Bounds from concavity in the spinless model with two repulsions on the two-leg ladder at n = 1/2

Spinless fermions move on an infinite one-dimensional lattice with sites A and B in each cell. Each cell's bonds, with the far end's cell offset in brackets, are of three types:
  α (legs): A–A(1), B–B(1), with t = 1, V = 6
  β (rungs): A–B, with t = 2, V = 6
  γ (farther pairs): A–B(1), B–A(1), with t = 0, V = 1.5
Each site has five bonds.

  H = Σ_bonds [−t T_ij + V q_i q_j],

with T_ij = c†_i c_j + h.c. and q_i = n_i − ½. There are n = 1/2 fermions per site, or 1 per cell, and e is the ground-state energy per site. Let x = 2 be the hopping on the β bonds. What do energy bounds at other values of x prove about w = ⟨∂H/∂x⟩ per site, in any ground state at x = 2?

Bounds on e and w are rounded outwards (lower ones down, upper ones up). Gaps come from the printed numbers.

Here w = −0.5⟨T_ij on β bonds⟩, averaged over equivalent terms. The ground state at x = 2 is a trial state at any other x, so e(x) ≤ e(2) + (x − 2)w. A lower bound at a larger x therefore limits w from below, and one at a smaller x from above.

Lower bounds come from Anderson's argument. In a symmetry-averaged state equivalent terms have equal means, so one cell of H has the same mean as any cluster operator h with the same total coefficient for each type of term. That mean is at least the lowest level of h over all particle numbers. All sites are equivalent. The coefficients are optimized on the sites A0 B0 A1 B1 A2 B2, and then on A0 B0 A1 B1 A2 B2 A3 B3 A4 B4 A5 B5 A6, in 4 s a point. Sites are named by position, so B1 is site B of cell 1. Upper bounds are from matrix-product states of bond dimension up to 48. The gap between the two is given relative to the energy that the upper bound gains over uncorrelated sites, filled at random. These have energy 0.

At x = 2, with sites numbered from 1 as listed, the coefficients on six sites round to
  h = −2(T_13 + T_24 + T_35 + T_46)/4 − 0.92(T_12 + T_56)/2 − 1.08 T_34 + 12(q_1 q_3 + q_2 q_4 + q_3 q_5 + q_4 q_6)/4 − 2.7(q_1 q_2 + q_5 q_6)/2 + 8.7 q_3 q_4 + 3(q_1 q_4 + q_2 q_3 + q_3 q_6 + q_4 q_5)/4.
With 0, 1, 2, … fermions the lowest levels are about 5.25, −4.00, −4.16, −4.425, −4.16, −4.00, 5.25. The proved minimum gives e ≥ −4.4255/2 ≥ −2.2128. A separate certificate, not shown, has less rounded coefficients, and its own minimum over all particle numbers gives −2.2127.

At x = 4, the coefficients on six sites round to
  h = −2(T_13 + T_24 + T_35 + T_46)/4 − 1.09(T_12 + T_56)/2 − 2.91 T_34 + 12(q_1 q_3 + q_2 q_4 + q_3 q_5 + q_4 q_6)/4 − 2.79(q_1 q_2 + q_5 q_6)/2 + 8.79 q_3 q_4 + 3(q_1 q_4 + q_2 q_3 + q_3 q_6 + q_4 q_5)/4.
The levels are about 5.25, −5.86, −5.896, −5.919, −5.896, −5.86, 5.25. The proved minimum gives e ≥ −5.9191/2 ≥ −2.9596. A separate certificate with less rounded coefficients gives −2.9584.

The table's other lower bounds, including all those on 13 sites, come from separate certificates that are not shown. Unless stated otherwise, what follows uses the better lower bound in each row.
x | lower bound, 6 sites | lower bound, 13 sites | upper bound | gap
0 | −2.0104 | −1.9856 | – | –
0.5 | −2.0365 | −1.9976 | – | –
1 | −2.0813 | −2.0338 | −2.0332 | 0.030%
1.5 | −2.1362 | −2.0956 | – | –
2 | −2.2127 | −2.1867 | −2.1849 | 0.082%
3 | −2.5450 | −2.4929 | – | –
4 | −2.9584 | −2.9183 | −2.9158 | 0.086%
6 | −3.8779 | −3.8579 | – | –
8 | −4.8415 | −4.8301 | – | –

The chords from x = 2 are:
  to 0: w ≤ (−2.1849 + 1.9856)/2 ≤ −0.099
  to 0.5: w ≤ (−2.1849 + 1.9976)/1.5 ≤ −0.124
  to 1: w ≤ (−2.1849 + 2.0338) ≤ −0.151
  to 1.5: w ≤ (−2.1849 + 2.0956)/0.5 ≤ −0.178
  to 3: w ≥ (−2.4929 + 2.1849) ≥ −0.308
  to 4: w ≥ (−2.9183 + 2.1849)/2 ≥ −0.367
  to 6: w ≥ (−3.8579 + 2.1849)/4 ≥ −0.419
  to 8: w ≥ (−4.8301 + 2.1849)/6 ≥ −0.441
So −0.308 ≤ w ≤ −0.178, from x = 3 and 1.5. The trial state has −0.211 (uncertified). With six sites the range is −0.361 to −0.103.

At x = 1 the best chords go to 1.5 and 0.5: w ≥ (−2.0956 + 2.0332)/0.5 ≥ −0.125 and w ≤ (−2.0332 + 1.9976)/0.5 ≤ −0.071, against −0.098 in the trial state.
At x = 4 the best chords go to 6 and 3: w ≥ (−3.8579 + 2.9158)/2 ≥ −0.472 and w ≤ (−2.9158 + 2.4929) ≤ −0.422, against −0.454 in the trial state.
Thus w falls by at least 0.297 from x = 1 to 4. Concavity also fills in the table: e(2.5) is at least the average of −2.1867 and −2.4929, so at least −2.3398, and at most −2.1849 + 0.5 × (−0.178) ≤ −2.2739.